Gap of a frustration-free condensate with 4 modes

N bosons with annihilators a, b, c, d have the Hamiltonian H/N, where H = 3B₁†B₁ + 3B₂†B₂ + 3B₃†B₃ + B₄†B₄ + B₅†B₅ + 2B₆†B₆ + 2B₇†B₇ and
B₁ = 2a² − ad
B₂ = ab − ac
B₃ = ac − c²
B₄ = b² − c²
B₅ = bd − 2c²
B₆ = 2c² − cd
B₇ = 4c² − d²
Bound the least nonzero level Δ as N → ∞.

All bounds are rounded outwards (lower ones down, upper ones up). The percentage width comes from the printed bounds.

H is a sum of positive terms hᵢⱼ, one for each pair of particles. On monomials in the creation operators it acts by differentiation, and is an integer matrix. Two particles: H = [[24,−6], [−12,3]] on a²,ad; H = [[3,−3,0,0,0,0,0], [−3,6,0,0,−6,0,0], [0,0,2,0,−2,0,0], [0,0,0,1,−4,0,0], [0,−3,−2,−2,96,−4,−16], [0,0,0,0,−8,2,0], [0,0,0,0,−16,0,4]] on ab,ac,b²,bd,c²,cd,d²; and H = 0 on any other pair. So a pair term has norm at most 99.33.

Upper bounds. A condensate φ on which every B vanishes has zero energy. Move one boson to an eigenvector of the weighted sum of ∇B∇Bᵀ/|φ|². That state is an eigenstate of H/N up to an error of order 1/√N, so each nonzero eigenvalue x is at least Δ. For example, by amplitudes a:b:c:d,
1:1:1:2 has [[15,0,−3,−6], [0,11,−15,2], [−3,−15,162,−72], [−6,2,−72,38]]/7, x(49x³ − 1582x² + 6063x − 5814) = 0, so Δ ≤ 1.574.

Lower bounds. H² sums products of pair terms that coincide (≥ 0), share one particle (T) or are disjoint (R ≥ 0). If T + tR ≥ κH for n particles and some fixed t, averaging over the n-subsets of N particles gives T + tR(n − 3)/(N − 3) ≥ κH(N − 2)/(n − 2). For large N the left side is at most H², so Δ ≥ κ/(n − 2).

Lower bounds on Δ as n grows. Knabe's version uses only the n-particle gap ε and the pair term's norm, and the other columns are κ/(n − 2):
n | largest matrix | gap ε of H ≥ | Knabe (ε − 99.33)/(n − 2) | t = 0 | t = 1 | t = 100 | seconds
3 | 20 | 0.8736 | none | fails (≈ −17) | fails (≈ −17) | fails (≈ −17) | 0.02
4 | 35 | 1.731 | none | fails (≈ −8.0) | fails (≈ −7.5) | fails (≈ −3.5) | 0.03
5 | 56 | 2.623 | none | fails (≈ −5.1) | fails (≈ −4.3) | 1.11 | 0.03
7 | 120 | 4.597 | none | fails (≈ −2.7) | fails (≈ −1.6) | 1.45 | 0.06
10 | 286 | 8.099 | none | fails (≈ −1.1) | fails (≈ −0.26) | 1.525 | 0.3

So 1.525 ≤ Δ ≤ 1.574, a width of 3.1% of the upper bound. A worst state (uncertified) at n = 10, t = 100 has mean composition 14:21:13:52%, against 14.3:14.3:14.3:57.1% for the best condensate above.